Temple's bound with a proved gap for a 12-site piece of the triangular lattice in the Hubbard model

The sites, with one orbital each, lie on a triangular grid:

   1   2       3
 4   5   6   7   8
           9  10  11
            12

The 20 nearest-neighbour bonds are 1–2, 4–5–6–7–8, 9–10–11, 1–4, 1–5, 2–5, 2–6, 3–7, 3–8, 6–9, 7–9, 7–10, 8–10, 8–11, 9–12 and 10–12. The Hamiltonian is H = −Σ tᵢⱼhᵢⱼ + U Σ nᵢ↑nᵢ↓, where hᵢⱼ = Σσ (c†ᵢσ cⱼσ + h.c.) hops along a bond. The hopping tᵢⱼ is 0.5 on 5–6, and 1 on the other bonds, with U = 6.

With five electrons and total spin 1/2, this finite lattice model has 8,580 multiplets, with energies E₀ ≤ E₁ ≤ …. We bound E₀ from both sides, using only products of the Hamiltonian with vectors.

Bounds are rounded outwards: lower ones (including Temple's ρ) down, and upper ones (the mean energies) up. Differences and percentages come from the printed numbers.

Temple's inequality says that a state with mean energy m and variance σ² gives E₀ ≥ m − σ²/(ρ − m), provided that m < ρ ≤ E₁. It follows from ⟨(H − E₀)(H − ρ)⟩ ≥ 0. A Ritz value for E₁ is an upper bound, so it can't serve as ρ. But the repulsion is positive, so no level Eⱼ falls as U grows, and at U = 0 all are known. The one-electron levels are −3.6896, −2.7365, −1.4142, −1.0422, −0.3166, 0.2992, 0.8954, 1.1470, 1.4142, 1.6070, 1.7400 and 2.0964. Listing their occupations from the lowest up, the free doublets begin:

level | occupations | energy
E₀ | 221 | −14.2664
E₁ | 2201 | −13.8944
E₂ | 22001 | −13.1688
E₃ | 212 | −12.9441
E₄–E₅ | 2111 | −12.5721
E₆ | 220001 | −12.5530
E₇ | 2102 | −12.2001
E₈ | 122 | −11.9910

The free E₁ gives ρ = −13.895, but at U = 6 the best trial state has m = −12.408478, which is above it. So start from E₈ ≥ −11.992 and raise U in steps, with the start and the steps planned from the numerical low spectrum up to the final U. Eⱼ ≥ x means that at most j levels lie below x, so finding i of them in a window under x leaves at most j − i below the window, there and at all larger U. Residuals verify each value to 10⁻⁴ (0.4 s in all, without the planning).

U | known | eigenvalues found below that | conclusion
0.35 | E₈ ≥ −11.992 | −12.0167 | E₇ ≥ −12.017
1.1 | E₇ ≥ −12.017 | −12.0378, −12.0423, −12.1136 | E₄ ≥ −12.114
1.85 | E₄ ≥ −12.114 | −12.1341 | E₃ ≥ −12.135
2.5 | E₃ ≥ −12.135 | −12.1592 | E₂ ≥ −12.160
5.1 | E₂ ≥ −12.160 | −12.1801 | E₁ ≥ −12.181

So ρ = −12.181 is valid at U = 6, whereas such a chain from E₄ or E₇ is estimated to end near −12.63 or −12.31. The trial states are Lanczos vectors grown from the free ground doublet, which has Σ⟨nᵢ↑nᵢ↓⟩ = 0.0702 + 0.0508 + 0.0104 + 0.0252 + 0.0856 + 0.0325 + 0.0515 + 0.0656 + 0.0591 + 0.0557 + 0.0116 + 0.0100 = 0.5282, and so m ≈ −14.2664 + 6×0.5282. The tridiagonal matrix begins with −11.10, −0.54, 6.93, −0.99, 2.81 on its diagonal and 3.71, 4.25, 7.06, 5.55 beside it. Lehmann's bound is Temple's for the vector of the same Krylov space that makes it highest. Widths are shares of the 1.31 that m gains in all.

Lanczos steps | m ≥ E₀ | σ² | ρ − m | Temple | width | Lehmann | width
0 | −11.097 | 13.7 | −1.084 | no bound | – | no bound | –
1 | −12.2683 | 1.64 | 0.0873 | −31.1 | 1438% | −30.4 | 1384%
2 | −12.359 | 0.250 | 0.178 | −13.77 | 108% | −13.58 | 93%
3 | −12.388 | 0.102 | 0.207 | −12.89 | 38% | −12.73 | 26%
4 | −12.396 | 0.0354 | 0.215 | −12.57 | 13% | −12.51 | 8.7%
6 | −12.402 | 0.0132 | 0.221 | −12.462 | 4.6% | −12.425 | 1.8%
8 | −12.404 | 0.0101 | 0.223 | −12.450 | 3.5% | −12.415 | 0.84%
10 | −12.4070 | 0.00529 | 0.2260 | −12.431 | 1.8% | −12.4119 | 0.37%
12 | −12.40789 | 0.00190 | 0.22689 | −12.4163 | 0.64% | −12.4101 | 0.17%
15 | −12.408355 | 0.000579 | 0.227355 | −12.4110 | 0.20% | −12.40901 | 0.050%
20 | −12.408478 | 0.000015 | 0.227478 | −12.408544 | 0.0050% | −12.408512 | 0.0026%

Taking E₀ ≈ −12.408478, after three steps the upper bound is off by 0.020 and Temple's by 0.48. The inequality allows the admixed states to sit at ρ, 0.227 above E₀, while their typical excitation energy σ²/(m − E₀) is 0.102/0.020 ≈ 5.1. The numerical E₁ ≈ −12.015 in place of ρ would narrow Temple's last bracket by a factor of 1.73. Temple's last bound is −12.408544, and Lehmann's best gives −12.408512 ≤ E₀ ≤ −12.408478. This doublet is nondegenerate, with the next at least 0.227478 higher.